Three-index conditions on a few orbitals: singlet NiH⁻, (8e, 8o)

The bond length is set to 1.51 Å. H is the Coulomb Hamiltonian of 8 electrons in the 8 natural orbitals of a ¹A₁ CASSCF/def2-SVP solution, with 11 inner orbitals (7 a₁, 2 b₁, 2 b₂) kept full. This finite model is defined by its integrals in double precision, and its lower bounds say nothing about the continuum.

Orbitals (C2v labels; outer means beyond the valence shells):
1 (b₁), 2 (b₂): Ni 3dπ
3 (a₁), 4 (a₂): Ni 3dδ
5 (b₁), 6 (b₂): outer Ni f
7 (a₁), 8 (a₂): outer Ni fδ

The determinant Φ with occupations |22220000⟩ lies at −1507.0493 hartree. E is H's lowest singlet eigenvalue, in millihartree (mEh) from there, and −E will be called the correlation energy. On which orbitals must T1 and T2′ be imposed to mend the DQG lower bound?

Energy bounds are rounded outwards (lower ones down, upper ones up). The gaps and percentages that follow come from the printed numbers.

⟨H⟩ is linear in the one- and two-electron density matrices (the moments), so its minimum under conditions that every state obeys is a lower bound, here certified in interval arithmetic. The minimizing moments are called the optimum. With annihilators a, occupations n = a†a and their total N, ⟨B†B⟩ ≥ 0 for any linear combination B of monomials aa (D), a†a† (Q) or a†a (G). For aaa (T1) or a†aa (T2), the three-electron terms cancel in ⟨B†B + BB†⟩ ≥ 0. T2′ is ⟨B†B + CC†⟩ ≥ 0, where C is of type a†aa and B adds single annihilators to it. The moments are spin-invariant, and obey the sum rules ⟨X(N − 8)⟩ = ⟨XS_z⟩ = 0 for X = 1 or a†a.

Full CI (468 ¹A₁ functions) gives a state Ψ with the leading weights |22220000⟩ 0.997, |22111100⟩ 0.00072, |11220011⟩ 0.00028 and occupations 1.999, 1.999, 1.998, 1.998, 0.002, 0.002, 0.002, 0.002. Ψ proves E ≤ −41.8951 and is numerically exact, so a lower bound's gap to that is its own slack. DQG gives E ≥ −45.48 in 0.09 s, a gap of 3.5849 mEh, or 8.6% of the correlation energy.

Restricted to k orbitals, T1 and T2′ are matrices with one row for each operator, or k(2k² − k + 1) spin-adapted rows. The DQG optimum, with (uncertified) occupations 1.998, 1.998, 1.998, 1.998, 0.002, 0.002, 0.002, 0.002, violates them by over 10⁻⁵ on 0 of the 28 pairs, 12 of the 56 triples and 47 of the 70 quadruples of orbitals. An eigenvalue is the least value of a condition's mean square over B with coefficients of norm 1. Each line below adds the conditions on one of the most violated sets to DQG, or on all sets of a size at once, as separate matrices.
orbitals | rows | lowest eigenvalue | E ≥ | DQG gap closed
{1,2,7} | 48 | −0.00009 | −45.44 | 1.1%
{1,2,8} | 48 | −0.00009 | −45.44 | 1.1%
{3,5,6} | 48 | −0.00007 | −45.45 | 0.8%
{3,4,7,8} | 116 | −0.00038 | −44.79 | 19%
{1,2,7,8} | 116 | −0.00027 | −45.18 | 8.4%
{3,4,5,6} | 116 | −0.00021 | −45.25 | 6.4%
{1,3,6,8} | 116 | −0.00015 | −45.48 | 0%
all pairs | 392 | – | −45.48 | 0%
all triples | 2688 | – | −45.23 | 7.0%
all quadruples | 8120 | – | −44.41 | 30%

Now grow the best of those quadruples, 3, 4 [Ni 3dδ] and 7, 8 [outer Ni fδ], by adding each time the orbital that exposes the lowest eigenvalue. The DQG optimum violates T2′ on the set. Take B₁ = a†₇↓a₈↑a₄↓, B₂ = a†₈↓a₇↓a₄↑, B₃ = a†₇↑a₈↑a₄↑ and B₄ = a†₈↓a₈↑a₃↓, with {B₁†, B₂} = 0 (braces are anticommutators).
rounded mean of | Ψ | DQG
{B₁†, B₁} = n₄↓(1−n₇↓)n₈↑ + (1−n₄↓)n₇↓(1−n₈↑) = n₇↓ − n₄↓n₇↓ + n₄↓n₈↑ − n₇↓n₈↑ | 0.000610 | 0.000437
{B₂†, B₂} = n₄↑n₇↓(1−n₈↓) + (1−n₄↑)(1−n₇↓)n₈↓ | 0.000654 | 0.000422
{B₃†, B₃} = n₄↑(1−n₇↑)n₈↑ + (1−n₄↑)n₇↑(1−n₈↑) | 0.000503 | 0.000241
{B₄†, B₄} = n₃↓n₈↑(1−n₈↓) + (1−n₃↓)(1−n₈↑)n₈↓ | 0.000516 | 0.000234
{B₁†, B₃} = −[n₈↑ + (1−n₈↑)]a†₄↓a†₇↑a₇↓a₄↑ = −a†₄↓a†₇↑a₇↓a₄↑ | −0.000027 | −0.000067
{B₁†, B₄} = −[n₈↑ + (1−n₈↑)]a†₄↓a†₈↓a₇↓a₃↓ = −a†₄↓a†₈↓a₇↓a₃↓ | 0.000072 | 0.000075
{B₂†, B₃} = [n₄↑ + (1−n₄↑)]a†₇↑a†₇↓a₈↓a₈↑ = a†₇↑a†₇↓a₈↓a₈↑ | 0.000154 | 0.000243
{B₂†, B₄} = [(1−n₈↓) + n₈↓]a†₄↑a†₇↓a₈↑a₃↓ = a†₄↑a†₇↓a₈↑a₃↓ | −0.000126 | −0.000214
{B₃†, B₄} = −[n₈↑ + (1−n₈↑)]a†₄↑a†₈↓a₇↑a₃↓ = −a†₄↑a†₈↓a₇↑a₃↓ | −0.000026 | −0.000005
For B = B₁ − 2B₂ + 2B₃ − 2B₄, the last column gives ⟨B†B + BB†⟩ = 0.000437 + 4×0.000422 + 4×0.000241 + 4×0.000234 − 4×0.000067 − 4×0.000075 − 8×0.000243 − 8×0.000214 + 8×0.000005 = −0.000159, against 0.004874 in Ψ. With 116 rows on {3,4,7,8} (0.1 s), E ≥ −44.79: 19% of the DQG gap is closed.

Adding orbital 1, 2, 5 or 6 would expose an eigenvalue of −0.00004, −0.00004, −0.00006 or −0.00006, so 5 [outer Ni f] is next. The previous optimum violates T1 on the enlarged set. Take B₁ = a₈↑a₇↑a₅↑ and B₂ = a₅↑a₄↑a₃↑.
rounded mean of | Ψ | optimum
{B₁†, B₁} = n₅↑n₇↑n₈↑ + (1−n₅↑)(1−n₇↑)(1−n₈↑) = 1 − n₅↑ − n₇↑ − n₈↑ + n₅↑n₇↑ + n₅↑n₈↑ + n₇↑n₈↑ | 0.99785 | 0.99803
{B₂†, B₂} = n₃↑n₄↑n₅↑ + (1−n₃↑)(1−n₄↑)(1−n₅↑) | 0.00005 | 0.00000
{B₁†, B₂} = [n₅↑ + (1−n₅↑)]a†₇↑a†₈↑a₄↑a₃↑ = a†₇↑a†₈↑a₄↑a₃↑ | −0.00627 | −0.00772
In the last column B₂ has a mean square of about zero, which by Cauchy–Schwarz leaves no room for such a cross term. For B = B₁ + 81B₂, ⟨B†B + BB†⟩ = 0.99803 + 6561×0.00000 − 162×0.00772 = −0.25261, against 0.31016 in Ψ. With 230 rows on {3,4,5,7,8} (0.2 s), E ≥ −44.75: 20% of the DQG gap is closed.

Adding orbital 1, 2 or 6 would expose an eigenvalue of −0.00013, −0.00013 or −0.00021, so 6 [outer Ni f] is next. The previous optimum violates T1 on the enlarged set. For B = a₆↑a₄↑a₃↑, {B†, B} = n₃↑n₄↑n₆↑ + (1−n₃↑)(1−n₄↑)(1−n₆↑) = 1 − n₃↑ − n₄↑ − n₆↑ + n₃↑n₄↑ + n₃↑n₆↑ + n₄↑n₆↑ has the mean 0.00005 in Ψ, but −0.00003 in that optimum.
The previous optimum violates T2′ on the enlarged set. Take B₁ = a†₄↓a₄↑a₃↑ and B₂ = a†₅↓a₆↑a₄↑.
rounded mean of | Ψ | optimum
{B₁†, B₁} = n₃↑n₄↑(1−n₄↓) + (1−n₃↑)(1−n₄↑)n₄↓ = n₄↓ + n₃↑n₄↑ − n₃↑n₄↓ − n₄↑n₄↓ | 0.000874 | 0.000617
{B₂†, B₂} = n₄↑(1−n₅↓)n₆↑ + (1−n₄↑)n₅↓(1−n₆↑) | 0.000384 | 0.000384
{B₁†, B₂} = −[n₄↑ + (1−n₄↑)]a†₃↑a†₅↓a₆↑a₄↓ = −a†₃↑a†₅↓a₆↑a₄↓ | −0.000479 | −0.000535
In the last column the cross term's size exceeds the Cauchy–Schwarz limit √(0.000617×0.000384) = 0.000487. For B = B₁ + B₂, ⟨B†B + BB†⟩ = 0.000617 + 0.000384 − 2×0.000535 = −0.000069, against 0.000300 in Ψ. With 402 rows on {3,4,5,6,7,8} (0.3 s), E ≥ −43.318: 60% of the DQG gap is closed.

Adding orbital 1 or 2 would expose an eigenvalue of −0.00008 or −0.00008, so 1 [Ni 3dπ] is next. With 644 rows on {1,3,4,5,6,7,8} (0.6 s), E ≥ −43.053: 68% of the DQG gap is closed.

Orbital 2 [Ni 3dπ] comes last. The previous optimum violates T1 on the enlarged set. Take B₁ = a₄↑a₃↑a₂↑ and B₂ = a₈↑a₇↑a₂↑.
rounded mean of | Ψ | optimum
{B₁†, B₁} = n₂↑n₃↑n₄↑ + (1−n₂↑)(1−n₃↑)(1−n₄↑) = 1 − n₂↑ − n₃↑ − n₄↑ + n₂↑n₃↑ + n₂↑n₄↑ + n₃↑n₄↑ | 0.99770 | 0.99780
{B₂†, B₂} = n₂↑n₇↑n₈↑ + (1−n₂↑)(1−n₇↑)(1−n₈↑) | 0.00005 | 0.00000
{B₁†, B₂} = [n₂↑ + (1−n₂↑)]a†₃↑a†₄↑a₈↑a₇↑ = a†₃↑a†₄↑a₈↑a₇↑ | −0.00627 | −0.00637
In the last column B₂ has a mean square of about zero, which by Cauchy–Schwarz leaves no room for such a cross term. For B = B₁ + 98B₂, ⟨B†B + BB†⟩ = 0.99780 + 9604×0.00000 − 196×0.00637 = −0.25072, against 0.24898 in Ψ.
The previous optimum violates T2′ on the enlarged set. Take B₁ = a†₈↓a₇↑a₂↑, B₂ = a†₇↓a₈↑a₂↑ and B₃ = a†₂↓a₂↑a₁↑.
rounded mean of | Ψ | optimum
{B₁†, B₁} = n₂↑n₇↑(1−n₈↓) + (1−n₂↑)(1−n₇↑)n₈↓ = n₈↓ + n₂↑n₇↑ − n₂↑n₈↓ − n₇↑n₈↓ | 0.000415 | 0.000384
{B₂†, B₂} = n₂↑(1−n₇↓)n₈↑ + (1−n₂↑)n₇↓(1−n₈↑) | 0.000415 | 0.000384
{B₃†, B₃} = n₁↑n₂↑(1−n₂↓) + (1−n₁↑)(1−n₂↑)n₂↓ | 0.000501 | 0.000362
{B₁†, B₂} = −[n₂↑ + (1−n₂↑)]a†₇↑a†₇↓a₈↓a₈↑ = −a†₇↑a†₇↓a₈↓a₈↑ | −0.000154 | −0.000176
{B₁†, B₃} = −[n₂↑ + (1−n₂↑)]a†₂↓a†₇↑a₈↓a₁↑ = −a†₂↓a†₇↑a₈↓a₁↑ | −0.000316 | −0.000353
{B₂†, B₃} = −[n₂↑ + (1−n₂↑)]a†₂↓a†₈↑a₇↓a₁↑ = −a†₂↓a†₈↑a₇↓a₁↑ | 0.000316 | 0.000353
For B = B₁ − B₂ + 2B₃, the last column gives ⟨B†B + BB†⟩ = 0.000384 + 0.000384 + 4×0.000362 + 2×0.000176 − 4×0.000353 − 4×0.000353 = −0.000256, against 0.000614 in Ψ. With 968 rows on {1,2,3,4,5,6,7,8} (1.4 s), E ≥ −41.8971: 99.9% of the DQG gap is closed, and 0.0020 mEh (0.0048% of the correlation energy) is left.

Leaving one orbital out loses part of the full gain, from DQG to T1 and T2′ on all orbitals:
orbital | occupation in Ψ | E ≥ | share of the full gain lost
1 [Ni 3dπ] | 1.999 | −43.053 | 32%
2 [Ni 3dπ] | 1.999 | −43.053 | 32%
3 [Ni 3dδ] | 1.998 | −44.06 | 60%
4 [Ni 3dδ] | 1.998 | −44.06 | 60%
5 [outer Ni f] | 0.002 | −43.060 | 32%
6 [outer Ni f] | 0.002 | −43.060 | 32%
7 [outer Ni fδ] | 0.002 | −44.09 | 61%
8 [outer Ni fδ] | 0.002 | −44.09 | 61%

So 6 of the 8 orbitals, with 42% of the rows, bring 60% of what all 8 gain.